A strict-correlation bound on the ground state of three electrons hopping on 9 sites of a triangular lattice

A finite lattice model has three spin-½ electrons, at most two per site. Along two unit vectors at 60°, the sites are A (3,0), B (2,1), C (3,1), D (0,2), E (1,2), F (2,2), G (3,2), H (1,3), J (2,3):

      A
     B C
  D E F G
     H J

The softened Coulomb pair energy 120/(r + 1) is rounded to w = 60, 44, 40, 33, 30 at squared distances r² = 1, 3, 4, 7, 9. A pair on one site has w = 120. An attraction −w to each of A, F and H (−120 on the site itself) gives the rounded site energies v = A −197, B −164, C −160, D −117, E −160, F −224, G −144, H −213, J −153. With n_i counting the particles on site i, the Hamiltonian is Ĥ = T + Σ v_i n_i + W, where W is the total repulsion and T hops with amplitude −t = −20 along the bonds AB, AC, BC, BE, BF, CF, CG, DE, EF, EH, FG, FH, FJ, GJ, HJ. E₀ is its lowest eigenvalue.

Bounds are rounded outwards (lower ones down, upper ones up). Gaps come from the printed numbers.

The pair energies are
    A   B   C   D   E   F   G   H   J
A 120  60  60  33  40  44  40  33  33
B     120  60  44  60  60  44  44  40
C         120  33  44  60  60  40  44
D             120  60  40  30  44  33
E                 120  60  40  60  44
F                     120  60  60  60
G                         120  44  60
H                             120  60
J                                 120

Upper bounds. Without hopping, the best configuration (list of occupied sites) is AFH, with repulsion 44 + 33 + 60 = 137 and site energy −634, so E₀ ≤ −497. A trial vector from diagonalizing 324 states of least |S_z| gives E₀ ≤ −592.91, with ⟨n⟩ = A 0.76, B 0.19, C 0.19, D 0.01, E 0.17, F 0.76, G 0.09, H 0.66, J 0.17. Gaps are relative to the 95.91 that hopping gains.

Lower bounds. For any potential u, Ĥ = (T + Σ (v_i + u_i) n_i) + (W − Σ u_i n_i). The first part describes free fermions, and is at least the sum of its lowest filled levels, which are rounded down here. The second is classical, and is at least its minimum over the 156 configurations.
1. Take u = 0. The filled levels sum to −2·269.07 − 219.37 = −757.51. The classical minimum is 99, at ADJ. So E₀ ≥ −658.51 (gap 68%).
2. Take u = −v, which leaves bare hopping. The filled levels sum to −2·76.26 − 32.42 = −184.94. The classical minimum is 137 − 634 = −497, at AFH. So E₀ ≥ −681.94 (gap 93%).
3. Take the mean field of the trial occupations, Σ_{j≠i} w_ij ⟨n_j⟩ + 60⟨n_i⟩, rounded and shifted: u = (22, 46, 43, 0, 39, 50, 30, 33, 32). The filled levels sum to −2·226.84 − 189.61 = −643.29. The classical minimum is 132 − 114 = 18, at CEJ. So E₀ ≥ −625.29 (gap 34%).
4. Maximize over u, which is Kohn–Sham theory with the strictly correlated functional, and round: u = (14, 39.5, 32.5, 0, 30, 51, 20.5, 23, 20.5). The filled levels sum to −2·232.31 − 198.19 = −662.81. The classical minimum is 144 − 95 = 49, at AEF (tied with AFH, BCH, BFJ, BGH and CEJ). So E₀ ≥ −613.81 (gap 22%).

Before u is rounded, mixtures of the free ground states and of the classical minima share one density, A 0.67, B 0.20, C 0.21, D 0.005, E 0.16, F 0.71, G 0.08, H 0.80, J 0.16 (uncertified). The determinant of the filled levels is itself a trial state, with energy at most −585.2. The gap of 20.90 has two sources: the trial vector lies 5.01 above step 4's sum of levels and 15.89 above its classical minimum. Eight of the vector's likeliest configurations are
configuration | repulsion W | Σu | W − Σu above its minimum | probability
AFH | 44 + 33 + 60 = 137 | 88 | 0 | 0.247
AFF | 44 + 44 + 120 = 208 | 116 | 43 | 0.076
AEF | 40 + 44 + 60 = 144 | 95 | 0 | 0.056
AFJ | 44 + 33 + 60 = 137 | 85.5 | 2.5 | 0.053
CFH | 60 + 40 + 60 = 160 | 106.5 | 4.5 | 0.043
BFH | 60 + 44 + 60 = 164 | 113.5 | 1.5 | 0.041
AEH | 40 + 33 + 60 = 133 | 67 | 17 | 0.039
AHJ | 33 + 33 + 60 = 126 | 57.5 | 19.5 | 0.037

Changing the hopping, with u optimized anew and each gap relative to that hopping's gain:
t | E₀ ≥, with u = 0 | E₀ ≥, best u | E₀ ≤ | gap
1 | −562.3 | −499.251 | −497.225 | 900%
3 | −564.6 | −505.28 | −499.17 | 282%
10 | −588.9 | −540.63 | −524.09 | 61%
20 | −658.6 | −613.81 | −592.91 | 22%
30 | −742.4 | −697.38 | −675.53 | 12%
100 | −1376.0 | −1330.98 | −1307.50 | 2.9%